Lowest level of a polyomino of 16 squares with free, attractive and repulsive walls

· A B · ·
C D E · ·
F G H I ·
J K L M N
O P · · ·

In the union of these 16 unit squares, a particle has the energy ∫|∇ψ|² + ∮αψ², so that ∂ψ/∂n + αψ = 0 on the boundary. Here α = 3 along the bottom of OP and the left of A; α = −1.5 along the right of N and the top of N; and α = 0 (free, or Neumann) on every other wall. Bound the lowest eigenvalue λ, in the continuum, and decide its sign. Also bound s = ∫ψ² over the walls with α = −1.5, for the normalized ground state.

Bounds are rounded outwards (lower ones down, upper ones up). Gaps and the bounds on s come from the printed numbers.

A constant ψ gives λ ≤ (3×3 − 1.5×2)/16 = 3/8. Along a straight run of squares, the energy per unit probability is at least the lowest level of an interval with the same length and end coefficients.

direction | runs | length | α at the ends | level ≥
along x | AB | 2 | 0, 3 | 0.455
along x | CDE | 3 | 0, 0 | 0
along x | FGHI | 4 | 0, 0 | 0
along x | JKLMN | 5 | −1.5, 0 | −2.251
along x | OP | 2 | 0, 0 | 0
along y | ADGKP | 5 | 0, 3 | 0.086
along y | BEHL | 4 | 0, 0 | 0
along y | CFJO | 4 | 0, 3 | 0.131
along y | IM | 2 | 0, 0 | 0
along y | N | 1 | −1.5, 0 | −2.631

No square's two runs are cheaper than N's, so slicing gives λ ≥ −4.882.

From above, try a piecewise bilinear ψ with these corner values:

 ·  0  0  0  ·  ·
 0  0  0  0  ·  ·
 0  0  0  0  0  ·
 0  0  0  0  1 11
 0  0  0  0  1  4
 0  0  0  ·  ·  ·

Summed over A to P, ∫|∇ψ|² = (0 + 0 + 0 + 0 + 0 + 0 + 0 + 0 + 4 + 0 + 0 + 0 + 6 + 376 + 0 + 0)/6 = 193/3 and ∫ψ² = (0 + 0 + 0 + 0 + 0 + 0 + 0 + 0 + 4 + 0 + 0 + 0 + 12 + 826 + 0 + 0)/36 = 421/18. The integral of ψ² is 314/3 where α = −1.5 and 0 where α = 3. So λ ≤ −1668/421 ≤ −3.961.

Hersch's method gives each shared edge its own number p, and adds p∫ψ² over that edge to the energy on one side and −p∫ψ² on the other, which changes nothing in total. Each square then separates into intervals with these Robin coefficients at their ends (α at walls), and λ is at least the lowest square's level. The table gives each interval's two coefficients and its ground state, with rounded constants and coordinates measured within the square, and adds up the exact levels, each rounded down.

square | x ends: ground state | y ends: ground state | level ≥
A | (3, −0.5): sin(0.732x + 0.24) | (−2.2, 0): cosh(2.25(1−y)) | 0.536 − 5.061 = −4.525
B | (0.5, 0): cos(0.653(1−x)) | (−2.2, 0): cosh(2.25(1−y)) | 0.426 − 5.061 = −4.635
C | (0, −1.8): cosh(1.88x) | (−0.8, 0): cosh(1.03(1−y)) | −3.554 − 1.066 = −4.620
D | (1.8, −2.2): cosh(2.21x + 1.1) | (−0.6, 2.2): sin(0.426(1−y) + 0.19) | −4.864 + 0.181 = −4.683
E | (2.2, 0): cos(1.11(1−x)) | (−2.4, 2.2): cosh(2.40(1−y) + 1.6) | 1.221 − 5.769 = −4.548
F | (0, −2.3): cosh(2.34x) | (0.1, 0.8): cos(0.863y − 0.12) | −5.489 + 0.744 = −4.745
G | (2.3, −2.1): sinh(2.10x + 1.5) | (−0.6, 0.6): exp(−0.6y) | −4.398 − 0.360 = −4.758
H | (2.1, −2.3): cosh(2.30x + 1.5) | (−0.4, 2.4): sin(0.783(1−y) + 0.32) | −5.300 + 0.613 = −4.687
I | (2.3, 0): cos(1.12(1−x)) | (−2.4, 0): cosh(2.44(1−y)) | 1.250 − 5.939 = −4.689
J | (0, −2.1): cosh(2.16x) | (0.2, −0.1): cos(0.278y − 0.62) | −4.653 + 0.077 = −4.576
K | (2.1, −2.6): cosh(2.60x + 1.1) | (2.4, 0.6): sin(1.43y + 0.54) | −6.776 + 2.046 = −4.730
L | (2.6, −2.2): sinh(2.20x + 1.2) | (0, 0.4): cos(0.593y) | −4.820 + 0.351 = −4.469
M | (2.2, −2.4): cosh(2.40x + 1.6) | (0, 2.4): cos(1.13y) | −5.769 + 1.278 = −4.491
N | (2.4, −1.5): sinh(1.46x + 0.71) | (0, −1.5): cosh(1.62y) | −2.136 − 2.631 = −4.767
O | (0, −2.3): cosh(2.34x) | (3, −0.2): sin(1.05y + 0.34) | −5.489 + 1.094 = −4.395
P | (2.3, 0): cos(1.12(1−x)) | (3, −2.4): sinh(2.40y + 1.1) | 1.250 − 5.739 = −4.489

Hence λ ≥ −4.767, set by N. Subdividing tightens this. Each row below uses the optimal p on its grid for the lower bound, and Rayleigh–Ritz with piecewise biquadratic functions for the upper one. The best trial state's kinetic energy is 4.23. Graded parts grow as 1:3:5:… from both ends.

parts per side | numbers p | functions | lower | upper | gap/kinetic energy | time
1 | 22 | 85 | −4.760 | −4.654 | 2.5% | 10 ms
2 equal | 108 | 297 | −4.732 | −4.692 | 0.95% | 20 ms
4 graded | 472 | 1105 | −4.713 | −4.701 | 0.28% | 50 ms
8 graded | 1968 | 4257 | −4.7064 | −4.7037 | 0.064% | 0.2 s
16 graded | 8032 | 16705 | −4.70469 | −4.70401 | 0.016% | 0.9 s

The attraction pulls λ below zero, which the bilinear trial state is the first to prove.

If α = −1.5 is changed to β, the old ground state shows that the new level is at most −4.70401 + (β + 1.5)s.

β | lower | upper | hence
−2.25 | −10.253 | −10.252 | s ≤ 7.40
−1.65 | −5.6405 | −5.6393 | s ≤ 6.25
−1.35 | −3.8533 | −3.8519 | s ≥ 5.67
−0.75 | −1.2398 | −1.2386 | s ≥ 4.61

The best biquadratic trial state has s = 5.96, with 54.6% along the right of N and 45.4% along the top of N.